The lowest band of a two-dimensional electron in a reversing magnetic field

H = −∂²/∂x² + (−i∂/∂y − A(x))² acts in the continuum plane. The field B = A′ is −2 for x < 0, 0.5 for 0 < x < 0.5, 0 for 0.5 < x < 1.5 and 1 for x > 1.5, and A(0) = 0. Enclose E, the bottom of the spectrum.

Bounds are rounded outwards (lower ones down, upper ones up), and the least values of G and the parabolas' minima are rounded down. Gaps come from the printed numbers.

Here A = −2x, ½x, 0.25 and x − 1.25 in turn. For ψ = e^(iky)f(x), the potential for f is (A − k)², with lowest level E(k). The commutator of the two velocities gives H ≥ −B ≥ −1. Dropping the field altogether gives 0.

From above, take f = 21 + 8x − 4x² on −1.5 < x < 3.5, and 0 elsewhere.
x | ∫f² | ∫f′² | ∫Af² | ∫A²f²
−1.5 to 0 | 1359/5 | 312 | 4563/20 | 10287/35
0 to 0.5 | 3859/15 | 56/3 | 8057/240 | 9587/1680
0.5 to 1.5 | 9128/15 | 16/3 | 2282/15 | 1141/30
1.5 to 3.5 | 7936/15 | 992/3 | 6656/15 | 48752/105
The best k is ⟨A⟩ ≈ 0.5146, with energy 0.4000 + 0.4812 − 0.2648, so E ≤ 0.617.

At k = 0.5, for any continuous F, expanding ∫(f′ + Ff)² ≥ 0 bounds E(k) by the least of G = F′ − F² + (A − 0.5)².
x | F | G | least
below −0.5 | −0.34 + 1.4x | 1.5344 + 2.952x + 2.04x² | 0.466
−0.5 to −0.25 | −0.4 + 1.28x | 1.37 + 3.024x + 2.3616x² | 0.448
−0.25 to 0 | −0.48 + 0.96x | 0.9796 + 2.9216x + 3.0784x² | 0.441
0 to 0.25 | −0.48 + 0.44x | 0.4596 − 0.0776x + 0.0564x² | 0.443
0.25 to 0.5 | −0.49 + 0.48x | 0.4899 − 0.0296x + 0.0196x² | 0.480
0.5 to 0.75 | −0.47 + 0.44x | 0.2816 + 0.4136x − 0.1936x² | 0.440
0.75 to 1 | −0.44 + 0.4x | 0.2689 + 0.352x − 0.16x² | 0.442
1 to 1.25 | −0.44 + 0.4x | 0.2689 + 0.352x − 0.16x² | 0.458
1.25 to 1.5 | −0.49 + 0.44x | 0.2624 + 0.4312x − 0.1936x² | 0.473
1.5 to 1.75 | −0.67 + 0.56x | 3.1736 − 2.7496x + 0.6864x² | 0.463
1.75 to 2 | −0.74 + 0.6x | 3.1149 − 2.612x + 0.64x² | 0.450
2 to 2.25 | −0.74 + 0.6x | 3.1149 − 2.612x + 0.64x² | 0.449
2.25 to 2.5 | −0.74 + 0.6x | 3.1149 − 2.612x + 0.64x² | 0.477
above 2.5 | −1.49 + 0.9x | 1.7424 − 0.818x + 0.19x² | 0.884
So E(0.5) ≥ 0.440, against an uncertified estimate of 0.525.

Outside −4 ≤ k ≤ 4.25, |A − k| ≥ 4 for 0 ≤ x ≤ 1.5. Any zero of A − k then has 2.5 magnetic lengths of uniform field on each side. Cut out with Neumann ends, that oscillator starts above 0.98|B|, and the potential is higher everywhere else, so E(k) ≥ 0.98. In between, E(k) − k² is a minimum of functions linear in k, so it's concave and lies above its chords. Fine step potentials bound E(k) at each node:
k | E(k) ≥ | parabola below E back to the last node (rounded) | its minimum
−4 | 18.993 | – | –
0 | 0.695 | k² − 0.5745k + 0.6950 | 0.695 at 0
0.4 | 0.527 | k² − 0.8200k + 0.6950 | 0.527 at 0.4
0.5 | 0.524 | k² − 0.9300k + 0.7390 | 0.522 at 0.47
0.6 | 0.537 | k² − 0.9700k + 0.7590 | 0.524 at 0.5
1 | 0.696 | k² − 1.2025k + 0.8985 | 0.536 at 0.60
1.7 | 0.966 | k² − 2.3143k + 2.0103 | 0.671 at 1.16
2.6 | 0.999 | k² − 4.2633k + 5.3237 | 0.779 at 2.13
3.4 | 0.999 | k² − 6.0000k + 9.8390 | 0.839 at 3.00
4.25 | 0.999 | k² − 7.6500k + 15.4490 | 0.818 at 3.83
The weakest stretch, 0.4 to 0.5, gives E ≥ 0.522.

Finite elements at k = 0.464 give E ≤ 0.524048. Adding nodes where the bound is weakest, with each E(k) bounded to five places:
nodes | weakest k | lower | gap/max abs(B) | seconds
2 | 1.22 | −8.3 | 4.4 | 0.8
4 | 1.71 | 0.19 | 0.17 | 1
7 | 0.50 | 0.446 | 0.039 | 2
11 | 0.47 | 0.52394 | 5.4e-5 | 3
12 | 0.46 | 0.523999 | 2.5e-5 | 3
With 12 nodes, the parabolas stay above the unrounded upper bound outside [0.4, 0.5], so any minimizing k lies there.

At k = 0.464, ⟨x⟩ ≈ 1.03, ⟨(A − k)²⟩ ≈ 0.187 and E″ ≈ 1.5, and the regions hold 0.1284, 0.1578, 0.4112 and 0.3026 of the state (uncertified). The band dips at least 0.475 below the bulk Landau level 1.